Quantum Max Cut on a polyhedron of 10 triangles and 3 quadrilaterals

On 10 qubits, hᵢⱼ = (1 − SWAPᵢⱼ)/2 projects on a singlet. Bound the top eigenvalue λ of Σ hᵢⱼ over the 21 edges 1–2, 1–4, 1–8, 2–3, 2–9, 3–4, 3–10, 4–5, 4–6, 4–8, 4–10, 5–6, 5–7, 5–8, 6–7, 6–10, 7–8, 7–10, 8–9, 8–10, 9–10.

Bounds are rounded outwards (lower ones down, upper ones up). Percentages come from the printed bounds, and the share of λ that the matching achieves is rounded down.

Any state's score bounds λ from below. A maximum cut, {1,3,5,7,9,10} | {2,4,6,8}, misses 3–10, 4–6, 4–8, 5–7, 7–10, 9–10, and scores 15/2 as a product state. Singlets on the matching 1–8, 2–9, 3–10, 4–6, 5–7 leave 1/4 on the other edges, and score 5 + 16/4 = 9.

From above, a star of d edges has Σh ≤ (d+1)/2, so the positive parts of 2⟨h⟩ − 1 form a fractional matching. Its dual, yᵢ + yⱼ ≥ 1 with y = 1/2 on every vertex, gives λ ≤ (21 + 5)/2 = 13.

Squares of Hermitian operators are nonnegative, and expand by h² = h and {hᵢⱼ, hᵢₖ} = (hᵢⱼ + hᵢₖ − hⱼₖ)/2. Images are under the 6 symmetries generated by (1 3)(5 6)(8 10) and (3 9)(4 8)(6 7).
  (2 − (h₁,₂ + h₂,₃ + h₂,₉))² = 4 − 2(h₁,₂ + h₂,₃ + h₂,₉) − 0.5(h₁,₃ + h₁,₉ + h₃,₉), weight 3
  (3 − 2(h₁,₄ + h₁,₈ + h₄,₈))² = 9 − 6(h₁,₄ + h₁,₈ + h₄,₈), weight 1, 3 images
  (3 − 2(h₄,₅ + h₄,₆ + h₅,₆))² = 9 − 6(h₄,₅ + h₄,₆ + h₅,₆), weight 1, 3 images
The weighted sum is ≥ 0, with constant 3×4 + 3×9 + 3×9 = 66. Dropping non-edges, each coefficient of −h should reach 6:
  1–2, 2–3, 2–9: 3×2 = 6
  1–4, 1–8, 3–4, 3–10, 8–9, 9–10: 6
  4–5, 4–6, 5–8, 6–10, 7–8, 7–10: 6
  4–8, 4–10, 8–10: 6
  5–6, 5–7, 6–7: 6
So λ ≤ 66/6 = 11.

Diagonalization certifies 10.22512 ≤ λ ≤ 10.22513. Measured from the lower end, the stars are 27% off and these squares 7.6%. At level k of a hierarchy, a semidefinite program finds the best sum of squares of degree-k polynomials in Paulis or swaps:
  Pauli level 1 (12 moments): λ ≤ 13.7998, 35% off
  swap level 1 (132 moments): λ ≤ 10.5936, 3.6% off
  Pauli level 2 (132 moments, 0.1 s): λ ≤ 10.4397, 2.1% off
  swap level 1 plus products of two edges (637 moments, 1 s): λ ≤ 10.22513, <0.001% off

Uncertified ⟨h⟩ at swap level 1 (in brackets, one of several top eigenstates, symmetrized), for one edge of each symmetry class: 0.64 (0.63) on 1–2, 0.58 (0.59) on 1–4, 0.49 (0.45) on 4–5, 0.25 (0.21) on 4–8, 0.50 (0.50) on 5–6. The relaxation puts 12.017 on the 36 pairs within {1…8,10}, where a total spin ≥ 1/2 allows (9 − 1)(9 + 3)/8 = 12. That constraint with its symmetry images gives 10.5909, closing 1% of the gap.

Total spin 5 scores 0. For each lower total spin S, the top eigenvalue, and its bound from swap level 1 with ⟨hS²⟩ = S(S+1)⟨h⟩ imposed:
  S = 4, irrep [9,1], dimension 10 − 1 = 9: x/2 ≈ 3.801, where x³ − 15x² + 69x − 97 = 0; bound 3.819
  S = 3, irrep [8,2], dimension 45 − 10 = 35: 6.552; bound 6.702
  S = 2, irrep [7,3], dimension 120 − 45 = 75: 8.589; bound 8.847
  S = 1, irrep [6,4], dimension 210 − 120 = 90: 9.881; bound 10.199
  S = 0, irrep [5,5], dimension 252 − 210 = 42: 10.225; bound 10.449
Only S = 0 has a bound reaching λ.

By the printed squares alone, the matching achieves 9/11 ≥ 81.8% of λ.